C–D stretches of malononitrile, deuterated, with 3 quanta

In malononitrile (SMILES N#CCC#N), take 2 C–D bonds that share their C atom (with D in place of H), and no other motion. With Δrᵢ a bond's extension and Morse parameters a = 1.94 Å⁻¹, let xᵢ = aᵢΔrᵢ ∈ ℝ, pᵢ = −i∂/∂xᵢ and yᵢ = 1 − exp(−xᵢ). Masses, angles and B3LYP/def2-SVP force constants, rounded, give in cm⁻¹

H = 36.8(p₁² + p₂²) − 3.07p₁p₂ + 34900(y₁² + y₂²) + 450y₁y₂.

With eigenvalues E₀ ≤ E₁ ≤ … counted by multiplicity, enclose the cluster E₆ to E₉, in which the bonds share 3 quanta. All claims are about this model, not about experiment.

Bounds, including derived ones and the highest Ritz value, are rounded outwards (lower ones down, upper ones up), and the fraction paid for each cross term is rounded up. Percentages come from the printed numbers.

Uncoupled, the Morse levels are 2266.557(v + ½) − 36.8(v + ½)². In products of those states the cluster's diagonal energies are 8607.1 for |30⟩, |03⟩; 8755.2 for |21⟩, |12⟩. Moving one quantum gives elements such as ⟨30|H|21⟩ = −62.5 and ⟨21|H|12⟩ = −72.2; for harmonic bonds 1 and 2 with a single quantum it would be −1.535·30.80 + 225/30.80 = −40.0, where 30.80 is √(34900/36.8). The eigenvalues of this block are the usual local-mode estimate, and are not bounds.

To count levels, pay for each cross term out of its two squares (2|ab| ≤ a² + b²). That leaves 0.958 of the pᵢ² terms and 0.993 of the yᵢ² terms, so H is at least a sum of Morse oscillators with levels 2210.670(v + ½) − 35.2544(v + ½)². It gives E₆ ≥ 8402, which is 166 too low. But it has just 10 states with at most 3 quanta, and the lowest of the others, |04⟩, proves E₁₀ ≥ 10330.6.

That is 1487 above the highest Ritz value in those 10 products, 8844.00, so Temple's inequality, with that Ritz vector's variance, gives E₉ ≥ 8834.03. For the other levels it would divide by spacings inside the cluster. Lehmann's method needs only the outer gap: if (H − λ)(H − 10330.6) is negative on a j-dimensional space, then E_(10−j) > λ. The table gives the distance between Lehmann's and Ritz's bounds before rounding (but with their floating-point margins), for three levels and for the widest in the cluster, which is also given relative to the cluster's spread of 273.

quanta in the basis | functions | E₀ | E₆ | E₉ | widest | widest/spread | time
≤ 3 | 10 | 0.0012 | 6.9 | 9.9 | 9.9 | 3.6% | 20 ms
≤ 5 | 21 | 8.2×10⁻⁶ | 1.2 | 0.46 | 1.2 | 0.44% | 20 ms
≤ 7 | 36 | 2.2×10⁻⁷ | 0.0090 | 0.0090 | 0.010 | 0.0037% | 30 ms
≤ 9 | 55 | 1.2×10⁻⁷ | 0.00018 | 0.00020 | 0.00025 | 9.2×10⁻⁵% | 40 ms

The best enclosures are 2247.63153 ≤ E₀ ≤ 2247.63154 and the following. The last column is the Ritz state's weight on products with all quanta in one bond, uncertified.

level | enclosure | block's eigenvalue | which is | weight
E₆ | [8567.59672, 8567.59690] | 8570.08 | too high | 0.75
E₇ | [8589.14198, 8589.14223] | 8591.66 | too high | 0.94
E₈ | [8717.24660, 8717.24686] | 8719.91 | too high | 0.25
E₉ | [8840.44031, 8840.44052] | 8842.88 | too high | 0.06

The same calculation encloses the lower clusters. The lowest 2 levels of a cluster span [76.102, 76.103] with 1 quantum, [47.948, 47.949] with 2 and [21.545, 21.546] with 3. So for these C–D bonds the span provably shrinks from 1 to 3 quanta.

Gaps and ratios use the printed bounds unless stated. Intermediate decimals and uncertified values are each rounded from full precision.